Ground state of 4 logarithmic charges on the interval (−1, 1) beside 3 fixed charges

4 classical unit charges move on the interval (−1, 1), with the pair energy −ln|x − x′|. Each also has the energy U(x) = −(1/2) ln|x + 1| − ln|x| − ln|x − 1|, from a charge 1/2 fixed at −1, a charge 1 fixed at 0 and a charge 1 fixed at 1. Find the lowest energy E₀, and how many charges lie on each side of 0.

Bounds, including the cost of any other n, are rounded outwards (lower ones down, upper ones up). Gaps come from the printed bounds.

With the order fixed, and the number n of charges left of 0, every term is convex, so the energy lies above its tangent plane and a stationary point is that sector's minimum. Following Stieltjes, let y = Π(x − x_i). The force on x_i from the other mobile charges is y″/(2y′), and must equal U′ = −(1/2)/(x + 1) − 1/x − 1/(x − 1). So (x³ − x)y″ + (5x² + x − 2)y′ vanishes at all 4 zeros of y, and is a multiple of y. The leading power fixes the factor as 32x + λ, with λ still free.

Moving 32xy to the left leaves a tridiagonal eigenvalue problem for λ:
1 ↦ −32x
x ↦ −27x² + x − 2
x² ↦ −20x³ + 2x² − 6x
x³ ↦ −11x⁴ + 3x³ − 12x²
x⁴ ↦ 4x⁴ − 20x³
The leading minors of λ minus this matrix, by the three-term recursion, are
λ
λ² − λ − 64
λ³ − 3λ² − 224λ + 128
λ⁴ − 6λ³ − 455λ² + 1040λ + 14976
λ⁵ − 10λ⁴ − 651λ³ + 3520λ² + 60096λ − 88064

The last has 5 real roots. Each gives a y with a different n, as isolating its zeros in interval arithmetic shows, so every sector is covered. Σx and E use the unrounded zeros.
λ | Σx | zeros | n | E, at least
−21.47 | −2.315 | −0.949, −0.749, −0.454, −0.163 | 4 | 9.3070
−8.938 | −1.176 | −0.935, −0.678, −0.306, 0.743 | 3 | 5.5835
1.383 | −0.238 | −0.915, −0.573, 0.434, 0.816 | 2 | 4.874164
12.524 | 0.775 | −0.871, 0.224, 0.565, 0.857 | 1 | 6.9179
26.502 | 2.046 | 0.126, 0.374, 0.657, 0.888 | 0 | 12.3600
Each sector attains its E, so 4.874164 ≤ E₀ ≤ 4.874165, with n = 2. Any other n costs at least 0.70 more. For n = 2, y ≈ x⁴ + 0.2379x³ − 0.9808x² − 0.1282x + 0.1854.

Cluster bounds, for comparison. Averaging over all subsets of m charges, E is 12/(m(m − 1)) times the mean energy of a subset in the weaker field tU, with t = (m − 1)/3. The same equation gives a subset's minimum. The last column is the gap per pair, relative to the unit coupling.
m | t | best positions | minimum | factor | lower bound | gap
2 | 1/3 | −0.861, 0.72 | 0.15711 | 6 | 0.942 | 66%
3 | 2/3 | −0.913, −0.452, 0.738 | 1.93368 | 2 | 3.867 | 17%